Ground-state bootstrap of three planar rotors with ferromagnetic coupling

The angles φⱼ have period 2π, and nⱼ = −i ∂/∂φⱼ has no cut-off. H = 0.5n₁² + n₂² + n₃² + V, with
  V = cos 2φ₁ − 0.5 cos(φ₁ − φ₃) + cos 2φ₂ − 0.5 cos(φ₂ − φ₃) + cos 2φ₃.
Bound the ground energy E₀ on both sides.

Bounds are rounded outwards (lower ones down, upper ones up). Gaps and growth factors come from the printed numbers.

The ground state is invariant under (φ₁, φ₂, φ₃) → (−φ₁, −φ₂, −φ₃) and (φ₁, φ₂, φ₃) → (φ₁ + π, φ₂ + π, φ₃ + π). For an angle θ, write i[H, θ] = 2κm with [θ, m] = i, and V′ = i[m, V]. The stationarity of m sin tθ is the recursion 2κt⟨m cos tθ m⟩ = ⟨V′ sin tθ⟩ − ½κt³⟨cos tθ⟩. For instance, at t = 1:
  θ = 2φ₁: κ = 2, m = 0.5n₁, V′ = −sin 2φ₁ + 0.25 sin(φ₁ − φ₃)
    ⟨m cos θ m⟩ = (−4 − 8⟨cos 2φ₁⟩ + ⟨cos(φ₁ + φ₃)⟩ + 4⟨cos 4φ₁⟩ − ⟨cos(3φ₁ − φ₃)⟩)/32
  θ = φ₁ − φ₃: κ = 1.5, m = (n₁ − 2n₃)/3, V′ = (−4 sin 2φ₁ + 3 sin(φ₁ − φ₃) + 2 sin(φ₂ − φ₃) + 8 sin 2φ₃)/6
    ⟨m cos θ m⟩ = (3 − 12⟨cos(φ₁ + φ₃)⟩ − 9⟨cos(φ₁ − φ₃)⟩ + 2⟨cos(φ₁ − φ₂)⟩ + 4⟨cos(3φ₁ − φ₃)⟩ − 3⟨cos(2φ₁ − 2φ₃)⟩ − 2⟨cos(φ₁ + φ₂ − 2φ₃)⟩ + 8⟨cos(φ₁ − 3φ₃)⟩)/36
  θ = 2φ₂: κ = 4, m = 0.5n₂, V′ = −sin 2φ₂ + 0.25 sin(φ₂ − φ₃)
    ⟨m cos θ m⟩ = (−4 − 16⟨cos 2φ₂⟩ + ⟨cos(φ₂ + φ₃)⟩ + 4⟨cos 4φ₂⟩ − ⟨cos(3φ₂ − φ₃)⟩)/64

For a real periodic F, H is the local energy ε = (H exp F)/exp F plus a positive form in the operators ∂ⱼ − ∂ⱼF. Take
  F = −0.37 cos 2φ₁ + 0.13 cos(φ₁ − φ₃) − 0.21 cos 2φ₂ + 0.11 cos(φ₂ − φ₃) − 0.22 cos 2φ₃
  ∂₁F = 0.74 sin 2φ₁ − 0.13 sin(φ₁ − φ₃)
  ∂₂F = 0.42 sin 2φ₂ − 0.11 sin(φ₂ − φ₃)
  ∂₃F = 0.13 sin(φ₁ − φ₃) + 0.11 sin(φ₂ − φ₃) + 0.44 sin 2φ₃
  ε = −0.346675 + 0.26 cos 2φ₁ + 0.1053 cos(φ₁ + φ₃) − 0.305 cos(φ₁ − φ₃) − 0.0143 cos(φ₁ − φ₂) + 0.16 cos 2φ₂ + 0.0946 cos(φ₂ + φ₃) − 0.28 cos(φ₂ − φ₃) + 0.12 cos 2φ₃ + 0.1369 cos 4φ₁ − 0.0481 cos(3φ₁ − φ₃) + 0.012675 cos(2φ₁ − 2φ₃) + 0.0143 cos(φ₁ + φ₂ − 2φ₃) − 0.0572 cos(φ₁ − 3φ₃) + 0.0882 cos 4φ₂ − 0.0462 cos(3φ₂ − φ₃) + 0.0121 cos(2φ₂ − 2φ₃) − 0.0484 cos(φ₂ − 3φ₃) + 0.0968 cos 4φ₃
A sum of squares proves ε ≥ −1.41, so E₀ ≥ −1.41.

At level L, an operator O combines products of up to L of V's exponentials, and of up to L − 1 with one nⱼ. Every state has ⟨O†O⟩ ≥ 0, and the ground state is stationary and has ⟨O†[H, O]⟩ ≥ 0 too. The least and greatest ⟨H⟩ that they allow bound E₀, by exactly checked semidefinite duals. The gap is from the lower bound to the best trial energy, relative to the energy gained from V, −E₀ ≈ 0.710.

L | operators | lower, from ⟨O†O⟩ alone | lower | upper | gap | seconds
1 | 14 | −1.199 | −0.987 | none | 0.39 | 0.1
2 | 86 | −0.747 | −0.722 | 1.150 | 0.017 | 30

Trial states give E₀ ≤ −0.644 (a product state) and E₀ ≤ −0.710 (all |nⱼ| ≤ 9). With constraints left out at level 2:

restriction | lower | distance from the best trial energy grows by
⟨O†[H, O]⟩ ≥ 0 only at level 1, stationarity kept | −0.740 | ×2.5
no new operator uses 2φ₁ | −0.761 | ×4.3
no new operator uses φ₂ − φ₃ | −0.770 | ×5.0

The constraints bound other means too. The last two columns are uncertified.

mean of | certified at level 2, with ⟨H⟩ ≤ the trial energy | an optimum of ⟨O†O⟩ ≥ 0 at level 1 | product state
cos(φ₁ − φ₃) | [0.44, 0.62] | 0.51 | 0.57
cos(φ₂ − φ₃) | [0.32, 0.51] | 0.45 | 0.38
cos 2φ₁ | [−0.526, −0.426] | −0.56 | −0.51
cos 2φ₂ | [−0.337, −0.248] | −0.43 | −0.30